Hydrogen in a spherical cavity: local-energy bounds

In atomic units, H = −½∇² − 1/r acts in the 3D continuum region r < 5, with ψ = 0 at r = 5. Bound E, the lowest level with ℓ = 2, from both sides. Levels are counted within that sector.

Bounds, including intermediate ones, are rounded outwards (lower ones down, upper ones up). Gaps and shortfalls come from the printed numbers.

Removing the wall at r = 5 lowers every level, to the Coulomb level n = 2 + 1 = 3, so E ≥ −1²/(2·3²) ≥ −0.05556. A share 0.29 of the kinetic energy holds −1/r above its level n = 3, −(1/18)/0.29. The other 0.71 sees the empty cavity, whose lowest level exceeds 0.6643, so E ≥ 0.71·0.6643 − (1/18)/0.29 ≥ 0.2800. The tangent 1/r ≤ (51/32)/r² + 8/51 turns the empty cavity's Bessel order 5/2 into 7/4. That function's first positive zero exceeds 4.816, so E ≥ 4.816²/50 − 8/51 ≥ 0.3070.

Put r = 5x and write the radial function as r² f(x). On 0 < x < 1,
  Hf = [−x f″ − 6f′ − 10f]/(50x).
The boundary condition is f(1) = 0. If f > 0 inside, E lies between the extremes of the local energy e = Hf/f (Barta). For e to stay finite, f needs f′(0) = −(5/3)f(0) (the cusp) and f″(1) = −6f′(1).

For f = a₀ + a₁x + a₂x² + a₃x³ that means 5a₀ + 3a₁ = 0, a₀ + a₁ + a₂ + a₃ = 0 and 3a₁ + 7a₂ + 12a₃ = 0, so f = 15 − 25x + 9x² + x³ = (1 − x)(15 − 10x − x²). Then e = (62 + 5x)/(375 − 250x − 25x²), which is least at x = 0 and greatest at x = 1, so 62/375 ≤ E ≤ 0.67.

Degree 4 allows:
  f = (1 − x)(15 − 10x − 7x² + 5x³) = 15 − 25x + 3x² + 12x³ − 5x⁴,
  f′ = −25 + 6x + 36x² − 20x³,
  f″ = 6 + 72x − 60x²,
  50x·Hf = 208x − 318x² + 60x³ + 50x⁴,
  e = (104 − 55x − 25x²)/(375 − 250x − 175x² + 125x³).
Expand both polynomials in x^j(1 − x)^(3 − j):
j | numerator | denominator | ratio
0 | 104 | 375 | 0.277
1 | 257 | 875 | 0.294
2 | 177 | 450 | 0.393
3 | 24 | 75 | 0.320
The denominators are positive, so f has no other zero and e is a weighted mean of the ratios. Rows 0 and 2, rounded outwards, prove 0.277 ≤ E ≤ 0.394. Subdivision sharpens that to 0.277 ≤ E ≤ 0.348, with e least at x = 0.

Degree 7 does better:
  f = (1 − x)(183 − 122x − 119x² + 86x³ + 39x⁴ − 42x⁵ + 9x⁶) = 183 − 305x + 3x² + 205x³ − 47x⁴ − 81x⁵ + 51x⁶ − 9x⁷,
  f′ = −305 + 6x + 615x² − 188x³ − 405x⁴ + 306x⁵ − 63x⁶,
  f″ = 6 + 1230x − 564x² − 1620x³ + 1530x⁴ − 378x⁵,
  50x·Hf = 3008x − 4950x² − 358x³ + 4520x⁴ − 2556x⁵ + 246x⁶ + 90x⁷,
  e = (1504 − 971x − 1150x² + 1110x³ − 168x⁴ − 45x⁵)/(4575 − 3050x − 2975x² + 2150x³ + 975x⁴ − 1050x⁵ + 225x⁶).
Expand both polynomials in x^j(1 − x)^(6 − j):
j | numerator | denominator | ratio
0 | 1504 | 4575 | 0.32874
1 | 8053 | 24400 | 0.33004
2 | 16555 | 50400 | 0.32847
3 | 16880 | 51250 | 0.32937
4 | 9112 | 27700 | 0.32895
5 | 2518 | 7650 | 0.32915
6 | 280 | 850 | 0.32941
Rows 2 and 1, rounded outwards, prove 0.32847 ≤ E ≤ 0.33005. Subdivision sharpens that to 0.32874 ≤ E ≤ 0.32942, with e least at x = 0.

The next level in the sector is Δ ≈ 0.911 higher. Polynomials fitted to flatten e about a numerical solution's energy, checked exactly, give:
degree | lower | upper | gap/Δ | seconds
5 | 0.323 | 0.336 | 0.014 | 0.009
7 | 0.32904 | 0.32919 | 1.6e-4 | 0.01
9 | 0.32911681 | 0.32911748 | 7.4e-7 | 0.01

At E ≈ 0.329117 the eigenfunction's series begins 1 − 1.67x + 0.0151x² + 1.14x³ − 0.323x⁴ − 0.310x⁵, and f/183 begins 1 − 1.67x + 0.0164x² + 1.12x³ − 0.257x⁴ − 0.443x⁵. The printed f of degree 7 has ⟨r⟩ ≈ 3.103, against 3.103 for the eigenfunction (both uncertified). Its bounds are 7.5e-4 Δ apart, while its mean energy agrees with E to 1e-8 Δ. The comparison bounds fall short of the best upper bound by 0.42 Δ (free atom), 0.054 Δ (shared kinetic energy) and 0.024 Δ (inverse-square tangent).

The sector's lowest level of H + g/r is concave in g, with slope ⟨1/r⟩. Local-energy bounds put it above 0.36349 at g = 0.1, above 0.29451 at g = −0.1 and below 0.32912 at g = 0. The two chords give 0.3437 ≤ ⟨1/r⟩ ≤ 0.3461. By the virial theorem the mean pressure on the wall is P = (2E + ⟨1/r⟩)/(500π), so 0.0006378 ≤ P ≤ 0.0006394, or about 19 GPa.